The magnetization curve of a spin-½ Heisenberg strip with four sites and five squares per cell

Each cell n ∈ ℤ has spins aₙ, bₙ, cₙ and dₙ of length ½ (ħ = 1), and

H = H₀ − h Sᶻ_total, with H₀ = Σₙ [aₙ·bₙ + aₙ·cₙ + dₙ·bₙ₊₁ + bₙ·dₙ + cₙ·aₙ₊₁ + bₙ·aₙ₊₁ + cₙ·dₙ].

Bound M, the ground state's Sᶻ per cell, for h ≥ 0.

Bounds on energies, M and h are rounded outwards (lower ones down, upper ones up). Widths come from the printed bounds.

Let e(h) be the ground-state energy per cell. At h = 0.9, the translates of

K = a₂·b₂ + a₂·c₂ + d₁·b₂ + b₁·d₁ + c₁·a₂ + b₁·a₂ + c₁·d₁ − 0.9 aᶻ₂ − 0.45 bᶻ₁ − 0.45 bᶻ₂ − 0.75 cᶻ₁ − 0.15 cᶻ₂ − 0.9 dᶻ₁

add up to H. The lowest sectors of K begin at −2.551 for total Sᶻ = −1 (15 states), −2.836 for 0 (20), −2.9954 for 1 (15) and −2.050 for 2 (6). So e(0.9) ≥ −2.996.

Below, L ≤ e comes in the same way from clusters of up to eleven spins, with optimized weights. These are separate certificates, which are not printed, and L(0.9) = −2.711 improves on the bound from K. A matrix-product state with ⟨H₀⟩ ≤ ε and magnetization m (both rounded safely) gives e ≤ U = ε − hm, rounded up. Reversing all spins shows that M ≥ 0 for h > 0. A ground state at h is a trial state at h′, so (h′ − h)M ≤ U(h) − L(h′), and the best h′ on each side gives the last column. A cluster certificate proves M = 2 for h > 3.619.

h | ε | m | U | L | proved M
0 | −2.5303 | 0 | −2.5303 | −2.592 | within ±0.20
0.3 | −2.5303 | 0 | −2.5303 | −2.605 | 0 to 0.31
0.6 | −2.4584 | 0.1649 | −2.5573 | −2.647 | 0 to 0.45
0.9 | −2.3483 | 0.3114 | −2.6285 | −2.711 | 0.04 to 0.60
1.2 | −2.1862 | 0.4656 | −2.7449 | −2.823 | 0.16 to 0.74
1.5 | −1.969 | 0.6264 | −2.9086 | −2.985 | 0.32 to 0.91
1.8 | −1.6931 | 0.7935 | −3.1214 | −3.185 | 0.49 to 1.05
2.1 | −1.3588 | 0.9649 | −3.385 | −3.451 | 0.66 to 1.22
2.4 | −0.9799 | 1.1334 | −3.7 | −3.749 | 0.85 to 1.35
2.7 | −0.5763 | 1.2918 | −4.0641 | −4.117 | 1.05 to 1.49
3 | −0.1429 | 1.4438 | −4.4743 | −4.51 | 1.20 to 1.63
3.3 | 0.3857 | 1.6114 | −4.9319 | −4.962 | 1.40 to 1.75
3.6 | 1.4247 | 1.9099 | −5.4509 | −5.4564 | 1.62 to 1.997
3.9 | 1.75 | 2 | −6.05 | −6.05 | 2

The trial states stay at m ≈ 0 from h = 0 to 0.3, but with U − L up to 0.0747 there, M is held only loosely. The trial state at h = 0 has, averaged over n, ⟨aₙ·bₙ⟩ = −0.376, ⟨aₙ·cₙ⟩ = −0.354, ⟨dₙ·bₙ₊₁⟩ = −0.354, ⟨bₙ·dₙ⟩ = −0.353, ⟨cₙ·aₙ₊₁⟩ = −0.353, ⟨bₙ·aₙ₊₁⟩ = −0.297 and ⟨cₙ·dₙ⟩ = −0.443.

At h = 0.3, the rows 0 and 0.9 give (−2.592 + 2.5303)/0.3 ≤ M ≤ (−2.5303 + 2.711)/0.6. That interval depends on the cluster (a run of sites in the order a₁, b₁, c₁, d₁, a₂, …) as follows. The row b₁…c₂ beats the −2.996 of K on the same cluster, because K has simple weights in place of the optimal ones.

best of up to three clusters of each length, by the sum of both L | L(0) | L(0.9) | M(0.3) | width, as a part of saturation | time
b₁…c₂ | −2.723 | −2.995 | 0 to 0.78 | 39% | 0.06 s
b₁…d₂ | −2.717 | −2.895 | 0 to 0.61 | 31% | 0.1 s
b₁…a₃ | −2.709 | −2.779 | 0 to 0.42 | 21% | 0.2 s
a₁…a₃ | −2.636 | −2.761 | 0 to 0.39 | 20% | 0.5 s
b₁…c₃ | −2.595 | −2.732 | 0 to 0.34 | 17% | 1 s
first table (up to 11 spins) | −2.592 | −2.711 | 0 to 0.31 | 16% | 2 s

The rounded table can't prove an exactly flat plateau, but it limits how wide one can be. A state of magnetization M has ⟨H₀⟩ ≥ L + hM for every row of the first table. To be a ground state it must lie at or below every trial energy, which is possible only between the fields listed here for chosen values of M.

M | ⟨H₀⟩ ≥ | lowest h | highest h
0 | −2.592 | 0 | (−2.3483 + 2.592)/0.3114 ≤ 0.79
1 | −1.349 | (−1.349 + 1.6931)/(1 − 0.7935) ≥ 1.66 | (−0.5763 + 1.349)/(1.2918 − 1) ≤ 2.65